Stretching zero-point energy of Cl₃⁻

Consider the 2 bonds of Cl₃⁻, leaving out all other motion: 1 and 2 are Cl–Cl (2.343 Å, a = 1.37 Å⁻¹). With Δrᵢ a bond's extension and aᵢ its Morse parameter, let xᵢ = aᵢΔrᵢ ∈ ℝ, pᵢ = −i∂/∂xᵢ and yᵢ = 1 − exp(−xᵢ). Wilson's kinetic matrix and B3LYP/def2-TZVPPD force constants, rounded and without couplings under 0.4%, give symmetric matrices g and f. In cm⁻¹, H = p·gp + y·fy, with

p·gp = 1.81(p₁² + p₂²) − 1.81p₁p₂,
y·fy = 11390(y₁² + y₂²) + 11270y₁y₂.

Bound its lowest eigenvalue E. All claims are about this model, not about experiment.

Bounds, including any figure marked "at least" or "at most", are rounded outwards (lower ones down, upper ones up); within lower bounds, ε and d·η/2 are rounded up, and the bonds' energies down, while the full N is shrunk slightly. The percentages below come from the printed numbers.

Uncoupled, each bond would be a Morse oscillator with energy √(gᵢᵢfᵢᵢ) − gᵢᵢ/4, in all 2·143.130 = 286.260. Since |2gᵢⱼpᵢpⱼ| ≤ ε(gᵢᵢpᵢ² + gⱼⱼpⱼ²) for ε = |gᵢⱼ|/√(gᵢᵢgⱼⱼ), and likewise for f, paying for the cross terms leaves the shares (0.5, 0.5) of the gᵢᵢ and (0.505, 0.505) of the fᵢᵢ. So E ≥ 2·71.92 = 143.84, and with one quantum in bond 1 the next level is at least 286.33.

Completing a square with any vector field F(x) gives p·gp ≥ div F − F·g⁻¹F. Take F = N(y − η) for a matrix N with diagonal d, so that div F = Σdᵢ(1 − yᵢ), and put η = f⁻¹d/2. What remains is a quadratic form, and

E ≥ tr N − d·η/2 whenever f − Nᵀg⁻¹N ⪰ 0.

For N = diag(124.1, 124.1) that matrix has the pivots 45.0, 13.8, and E ≥ 248.2 − 0.46. The choice N = √(gf) makes the matrix vanish. Its trace is half the sum of the harmonic frequencies 248.3, 250.0, which before their rounding is at least 249.12. It has d = (124.56, 124.56) and η = (0.00366, 0.00366), whose unrounded values give d·η/2 ≤ 0.46. A rounded version that passes the test exactly is N = [124.55, −0.44; −0.44, 124.55], which gives 248.64.

From above, take the product of exp(−bᵢ(1 − mᵢ)xᵢ + bᵢyᵢ), with b = (79.33, 79.33) and means ⟨y⟩ = m = (0.00422, 0.00422). Its energy is 142.98 (kinetic) + 142.97 (variances) + 0.61 (m·fm). Ritz's method multiplies it by polynomials in y. Each distance below is to the best opposite bound, 248.8108 or 248.8184, relative to the anharmonic correction 0.46.

method | bound | distance | time
N diagonal | ≥ 247.74 | 234% | 20 ms
N full (4 entries) | ≥ 248.66 | 34% | 1 ms
degree 0 (1 function) | ≤ 286.6 | 8220% | 10 ms
degree 2 (6 functions) | ≤ 253.4 | 998% | 10 ms
degree 4 (15 functions) | ≤ 249.40 | 128% | 10 ms
degree 6 (28 functions) | ≤ 248.892 | 18% | 10 ms
degree 8 (45 functions) | ≤ 248.828 | 3.7% | 10 ms
degree 12 (91 functions) | ≤ 248.8184 | 1.7% | 20 ms

Temple's inequality, with the variance 0.2795 at degree 12 and the next level's bound 286.33, gives E ≥ 248.8108. That beats the full N. So 248.8108 ≤ E ≤ 248.8184 for Cl₃⁻, and the uncoupled value is too high by at least 37.

Relative to the diagonal, bonds 1 and 2 are coupled by −0.500 in g and 0.495 in f, and their y's have correlation −0.495 in the Ritz state. Ignoring it costs at most 1.1 from below (N diagonal) and at most 38 from above (a product).

Gaps and ratios use the printed bounds unless stated. Intermediate decimals and uncertified values are each rounded from full precision. The final lower bound is from Temple's inequality. The rounded N that is printed proves less.